A ring of 24 squares around 1/10 of a flux quantum

A B C D E ·
F G ○ ○ H I
J K L ○ M N
O P ○ ○ Q R
S T U V W X

A flux f = 1/10 threads the hole ○, and the lettered unit squares are field-free, with Neumann walls. Bound the lowest eigenvalue λ₁ of the continuum magnetic Laplacian.

Bounds, including those on the difference between two levels, are rounded outwards (lower ones down, upper ones up). Gaps and that difference come from the printed bounds.

For an upper bound, let ψ have constant modulus, and let its phase change only across the strips from the hole to the outside: C, D, U and V of length 1; FG, HI, MN, OP and QR of length 2; JKL of length 3. They add like resistors, to Σ1/length = 41/6, so λ₁ ≤ (π/5)²/(24×41/6) ≤ 0.00241.

From below, split ψ into its means on the squares and a remainder, which costs at least π². That gives 1/λ₁ ≤ 1/a + 1/π², where a is the lowest level of the squares' graph Laplacian, with the phase π/5 on TU. Less 0.00146, that matrix has these Gaussian pivots:

square | neighbours | diagonal | pivot
A | B F | 1.99854 | 1.999
B | A C G | 2.99854 | 2.498
C | B D | 1.99854 | 1.598
D | C E | 1.99854 | 1.373
E | D H | 1.99854 | 1.270
F | A G J | 2.99854 | 2.355
G | B F K | 2.99854 | 1.723
H | E I M | 2.99854 | 2.190
I | H N | 1.99854 | 1.542
J | F K O | 2.99854 | 2.396
K | G J L P | 3.99854 | 2.682
L | K | 0.99854 | 0.626
M | H N Q | 2.99854 | 2.400
N | I M R | 2.99854 | 1.645
O | J P S | 2.99854 | 2.397
P | K O T | 2.99854 | 1.660
Q | M R W | 2.99854 | 2.401
R | N Q X | 2.99854 | 1.650
S | O T | 1.99854 | 1.393
T | P S U | 2.99854 | 1.111
U | T V | 1.99854 | 1.099
V | U W | 1.99854 | 1.088
W | Q V X | 2.99854 | 1.386
X | R W | 1.99854 | 8.5×10⁻⁵

All 24 are positive, so a > 0.00146 and λ₁ ≥ 0.00145. On Crouzeix–Raviart triangles of diameter h:

h | edges | Liu's bound | linear Ritz | gap/Ritz | time
1 | 161 | 0.00156 | 0.00184 | 15% | 30 ms
1/2 | 610 | 0.00163 | 0.00175 | 6.9% | 60 ms
1/4 | 2372 | 0.001667 | 0.001711 | 2.6% | 0.1 s
1/8 | 9352 | 0.001680 | 0.001698 | 1.1% | 0.5 s

Given Liu's bound on a higher level, Lehmann–Goerisch with quartic elements encloses two.

f | graph bound | given | λ₁ | λ₂ | strips' bound
1/16 | 0.000571 | λ₃ ≥ 0.283 | 0.0006602 to 0.0006603 | 0.1118 to 0.1119 | π²/10496 ≤ 0.000941
1/10 | 0.00145 | λ₃ ≥ 0.289 | 0.001688 to 0.001689 | 0.1084 to 0.1085 | π²/4100 ≤ 0.00241
1/8 | 0.00227 | λ₃ ≥ 0.293 | 0.002636 to 0.002637 | 0.1054 to 0.1055 | π²/2624 ≤ 0.00377
1/4 | 0.00905 | λ₃ ≥ 0.327 | 0.01046 to 0.01047 | 0.08545 to 0.08547 | π²/656 ≤ 0.0151
3/8 | 0.0199 | λ₃ ≥ 0.371 | 0.02316 to 0.02317 | 0.06279 to 0.06281 | 9π²/2624 ≤ 0.0339
7/16 | 0.0265 | λ₃ ≥ 0.393 | 0.03095 to 0.03096 | 0.05227 to 0.05228 | 49π²/10496 ≤ 0.0461
1/2 | 0.0313 | λ₃ ≥ 0.405 | 0.03684 to 0.03685 | 0.04544 to 0.04545 | π²/164 ≤ 0.0602

At f = 1/2 they avoid crossing by 0.00859 to 0.00861, and the lower quartic state has these probabilities, in percent and uncertified:

 6.9  5.8  3.4  1.3  0.3    ·
 7.4  7.0    ○    ○ <0.1  0.1
 7.9  7.9  8.2    ○  0.3  0.3
 8.0  7.7    ○    ○  0.9  0.7
 7.8  7.0  5.2  3.1  1.6  1.2